Bounds on the addition energy of a 12-site piece of the triangular lattice in the Hubbard model

The sites, with one orbital each, lie on a triangular grid:

   1                   2
 3   4   5       6   7   8
   9      10  11  12

The 16 nearest-neighbour bonds are 3–4–5, 6–7–8, 10–11–12, 1–3, 1–4, 2–7, 2–8, 3–9, 4–9, 5–10, 6–11, 6–12 and 7–12. The Hamiltonian is H = −t Σ hᵢⱼ + U Σ nᵢ↑nᵢ↓, where hᵢⱼ = Σσ (c†ᵢσ cⱼσ + h.c.) hops along a bond. Here t = 1 and U = 8, so energies are in units of t.

E(N) is the lowest energy of this finite lattice model with N electrons and any spin. We bound Δ = E(12) + E(10) − 2E(11).

Bounds are rounded outwards (lower ones down, upper ones up). Differences and percentages come from the printed numbers.

The one-electron levels are −2.8962, −2.7026, −1.6987, −1.0393, 0, 0.1144, 1 (three times), 1.3751, 1.7860 and 2.0613, so 11 free electrons leave an open shell, with one in the orbital at 0.1144. Site by site, the frontier orbital is (0.13, 0.21, 0.27, −0.29, −0.50, −0.20, −0.24, 0.21, 0.13, 0.35, 0.46, −0.20) at 0.1144.

energy | N = 10 | N = 11 | N = 12 | second difference
free electrons | −16.6736 | −16.5592 | −16.4448 | 0.0000
least interaction energy | 0 | 0 | 0 | 0
best determinant found (upper bounds) | −6.525 | −4.916 | −3.196 | 0.111
Lanczos vector (upper bounds) | −8.818 | −6.724 | −4.234 | 0.396

The Lanczos vectors have spins 0, 1/2 and 0. To prove Δ > 0, lower bounds on E(10) and E(12) must add up to more than 2×(−6.724) = −13.448. For each N we minimize ⟨H⟩ over moments for which ⟨A†B⟩ is a positive semidefinite matrix and ⟨A†(Σnᵢ − N)⟩ = 0, averaging over the eight permutations of the sites that preserve H, and verify the dual solution in interval arithmetic. For N = 11 every multiplet has a member with total Sᶻ = ½, so that is fixed too. Rung 0 draws A and B from 1, cᵢσ, nᵢ, nᵢ↑nᵢ↓, cᵢ↑cᵢ↓ and the spins Sᵢ, and each later rung adds a family, all together with adjoints, spin-rotated images and i ↔ j.

rung | added | most moments | seconds | E(10) ≥ | E(11) ≥ | E(12) ≥ | Δ ≥ | Δ ≤
0 | – | 525 | 0.7 | −16.581 | −16.265 | −15.330 | −18.463 | 19.478
1 | nᵢ↓cᵢ↑ on the 12 sites | 753 | 0.7 | −10.441 | −8.667 | −6.377 | −3.370 | 4.282
2 | Sᶻᵢcⱼ↑ + S⁻ᵢcⱼ↓ on the 16 bonds | 1769 | 4.3 | −9.462 | −7.417 | −4.741 | −0.755 | 1.782
3 | Sᶻᵢcₖ↑ + S⁻ᵢcₖ↓ on the 13 pairs i, k two bonds apart | 3051 | 14 | −9.217 | −7.160 | −4.478 | −0.247 | 1.268
4 | c†ᵢσ cⱼσ′ and cᵢσ cⱼσ′ on the 16 bonds | 4337 | 41 | −9.176 | −7.112 | −4.473 | −0.201 | 1.172

No rung decides the sign of Δ, which the trial states put at 0.396. The last brackets on the three energies are 0.358, 0.388 and 0.239 wide, which makes that on Δ 1.373 wide, or 347% of the trial states' |Δ|.

Rung 2 gives these bounds when it is told less about the sector.

rung 2 with | E(10) ≥ | E(11) ≥ | E(12) ≥ | Δ ≥ | Δ ≤
no condition on Sᶻ | −9.462 | −7.461 | −4.741 | −0.755 | 1.870
only ⟨Σnᵢ⟩ = N | −9.462 | −7.461 | −4.741 | −0.755 | 1.870

These are some of the last rung's uncertified moments, with the symmetry-averaged trial states' in brackets.

moment | N = 10 | N = 11 | N = 12
⟨n₁⟩ | 0.882 (0.871) | 0.959 (0.988) | 0.988 (0.987)
⟨n₂⟩ | 0.857 (0.859) | 0.918 (0.871) | 0.996 (0.989)
⟨n₃⟩ | 0.785 (0.781) | 0.952 (1.003) | 1.005 (1.009)
⟨n₄⟩ | 0.744 (0.701) | 0.929 (1.010) | 1.011 (1.013)
⟨n₅⟩ | 0.893 (0.904) | 0.959 (0.999) | 1.004 (1.003)
⟨n₆⟩ | 0.769 (0.784) | 0.850 (0.793) | 1.006 (1.018)
⟨n₇⟩ | 0.755 (0.728) | 0.816 (0.741) | 1.000 (0.999)
Σ⟨nᵢ↑nᵢ↓⟩ | 0.354 (0.361) | 0.421 (0.417) | 0.488 (0.452)

Around other electron numbers, rung 2 gives:

N | E(N) ≥ | E(N) ≤ | Δ ≥ | trial Δ | Δ ≤
7 | −12.000 | −11.700 | – | – | –
8 | −11.665 | −11.276 | −0.303 | 0.367 | 1.145
9 | −10.855 | −10.485 | −0.157 | 0.876 | 1.616
10 | −9.462 | −8.818 | −0.636 | 0.427 | 1.715
11 | −7.417 | −6.724 | −0.755 | 0.396 | 1.782
12 | −4.741 | −4.234 | 2.028 | 3.757 | 4.771
13 | 0.977 | 2.013 | −1.213 | 0.098 | 2.170
14 | 7.554 | 8.358 | −1.063 | 0.613 | 2.221
15 | 14.676 | 15.316 | – | – | –